Certifying the spin gap of a C₁₁H₁₁ radical with one hexagon in the Hubbard model

The molecule is C₁₁H₁₁, with the SMILES [CH2]C(C=C)=Cc1ccccc1. Its 11 carbons, numbered in that order, have one π orbital each, and the 11 bonds are 1–2–3–4, 5–6–…–11, 2–5 and 6–11. The Hamiltonian is H = −t Σ hᵢⱼ + U Σ nᵢ↑nᵢ↓, where hᵢⱼ = Σσ (c†ᵢσ cⱼσ + h.c.) hops along a bond. Here t = 1 and U = 6, so energies are in units of t.

For 11 π electrons in this finite lattice model, E(S) is the lowest energy with total spin S. Which spin lies lowest, and by how much?

Bounds are rounded outwards (lower ones down, upper ones up). Gaps and percentages come from the rounded numbers.

The Hückel levels are ±2.187, ±1.813, ±1.203, ±1, ±0.695 and 0, so 11 free electrons leave an open shell, with one in the orbital at 0. That level is spanned by 2|1⟩ − 2|5⟩ + |7⟩ − |9⟩ + |11⟩. Atoms 1, 3, 5, 7, 9 and 11 form one sublattice, against five in the other, so Lieb's theorem gives S = 1/2, but not the size of the gap. The table has the first four of the six possible spins.

S | multiplets | free electrons | E(S) ≤ (Lanczos vector)
1/2 | 104,544 | −13.80 | −4.623
3/2 | 81,675 | −12.41 | −4.188
5/2 | 24,200 | −10.41 | −3.616
7/2 | 2,904 | −8.00 | −2.616

The trial states suggest Δ = E(3/2) − E(1/2) ≈ 0.435, but a positive lower bound on Δ needs a lower bound on E(3/2) above −4.623. We minimize ⟨H⟩ over moments for which ⟨A†B⟩ is a positive semidefinite matrix, and verify the dual solution in interval arithmetic. The sector enters as ⟨A†Z⟩ = 0 for Z = Σnᵢ − 11 and the total Sᶻ − S and S⁺, which annihilate a multiplet's top state. Moments are averaged over particle–hole conjugation and the symmetry (7↔11, 8↔10). Rung 0 draws A and B from 1, cᵢσ, nᵢ, nᵢ↑nᵢ↓, cᵢ↑cᵢ↓ and the spins Sᵢ, and each later rung adds a family, all together with adjoints, spin-rotated images and i ↔ j.

rung | added | moments | seconds | E(1/2) ≥ | E(3/2) ≥ | Δ ≥ | Δ ≤
0 | – | 328 and 328 | 0.2 | −13.797 | −12.406 | −7.783 | 9.609
1 | nᵢ↓cᵢ↑ on the 11 atoms | 443 and 443 | 0.3 | −5.642 | −5.132 | −0.509 | 1.454
2 | Sᶻᵢcⱼ↑ + S⁻ᵢcⱼ↓ on the 11 bonds | 834 and 834 | 1.3 | −5.066 | −4.632 | −0.009 | 0.878
3 | Sᶻᵢcₖ↑ + S⁻ᵢcₖ↓ on the 13 pairs i, k two bonds apart | 1586 and 1586 | 6.2 | −4.864 | −4.490 | 0.133 | 0.676
4 | Sᵢ×Sⱼ on the 11 bonds | 1698 and 1698 | 8.3 | −4.863 | −4.486 | 0.137 | 0.675
5 | c†ᵢσ cⱼσ′ and cᵢσ cⱼσ′ on the 11 bonds | 2276 and 2276 | 14 | −4.858 | −4.468 | 0.155 | 0.670
6 | nᵢcⱼ↑ on the 11 bonds | 3045 and 3045 | 32 | −4.850 | −4.451 | 0.172 | 0.662
7 | three-site density matrices, ρ ⪰ 0 on the 13 connected triples | 3479 and 3479 | 53 | −4.813 | −4.404 | 0.219 | 0.625

Rung 3 is the first to prove Δ > 0, and the last bracket is 93% as wide as the expected gap. For the other spins, rung 1 without the condition on S⁺ gives E(S) ≥ −4.332 for all S ≥ 5/2. So the ground state is a doublet, and these bounds put every other spin at least 0.219 higher. The differences of each rung's two lower bounds, 0.510, 0.434, 0.374, 0.377, 0.390, 0.399 and 0.409 from rung 1 on, are only estimates. At rung 4, a rotation-invariant mixture with only ⟨S²⟩ ≥ 15/4 has 811 moments and gives E(3/2) ≥ −4.849, a loss of 0.363. Keeping Sᶻ = 3/2 but dropping the condition on S⁺ gives −4.486, with no loss at these digits.

Some uncertified moments at rung 7, beside the symmetry-averaged trial states', are:

moment | S = 1/2, optimum | S = 1/2, trial | S = 3/2, optimum | S = 3/2, trial
⟨Sᶻ₁⟩ | 0.274 | 0.258 | 0.412 | 0.416
⟨Sᶻ₂⟩ | −0.112 | −0.121 | −0.050 | −0.055
⟨Sᶻ₃⟩ | 0.057 | 0.060 | 0.166 | 0.197
⟨Sᶻ₄⟩ | −0.055 | −0.067 | 0.325 | 0.414
⟨Sᶻ₅⟩ | 0.221 | 0.270 | 0.257 | 0.277
⟨Sᶻ₆⟩ | −0.071 | −0.108 | −0.033 | −0.086
⟨Sᶻ₇⟩ | 0.092 | 0.126 | 0.145 | 0.159
⟨Sᶻ₈⟩ | −0.039 | −0.077 | 0.004 | −0.062
⟨h₁₂⟩ | 0.821 | 0.859 | 0.586 | 0.579
⟨h₂₃⟩ | 0.555 | 0.520 | 0.814 | 0.863
⟨h₂₅⟩ | 0.758 | 0.696 | 0.690 | 0.591
⟨h₃₄⟩ | 1.032 | 1.044 | 0.520 | 0.372
⟨h₅₆⟩ | 0.702 | 0.650 | 0.716 | 0.718
⟨h₆₇⟩ | 0.762 | 0.737 | 0.733 | 0.692
⟨h₇₈⟩ | 0.869 | 0.839 | 0.819 | 0.824
⟨h₈₉⟩ | 0.827 | 0.802 | 0.794 | 0.775
electrons per orbital at −1.000 | 1.565 | 1.522 | 1.508 | 1.498
electrons per orbital at −0.695 | 1.459 | 1.450 | 1.166 | 1.106
electrons per orbital at 0.000 | 1.000 | 1.000 | 1.000 | 1.000
electrons per orbital at 0.695 | 0.541 | 0.550 | 0.834 | 0.894
electrons per orbital at 1.000 | 0.435 | 0.478 | 0.492 | 0.502

For other values of U the first rungs give these lower bounds on Δ.

U | E(1/2) ≤ | E(3/2) ≤ | difference | rung 1 | rung 2 | rung 3 | rung 4 | rung 5
1 | −11.328 | −10.214 | 1.114 | 0.919 | 1.035 | 1.051 | 1.051 | 1.055
2 | −9.275 | −8.378 | 0.897 | 0.410 | 0.695 | 0.737 | 0.737 | 0.746
4 | −6.344 | −5.737 | 0.607 | −0.272 | 0.206 | 0.309 | 0.311 | 0.326
8 | −3.593 | −3.259 | 0.334 | −0.531 | −0.075 | 0.076 | 0.086 | 0.103
16 | −1.868 | −1.696 | 0.172 | −0.357 | −0.081 | 0.040 | 0.067 | 0.073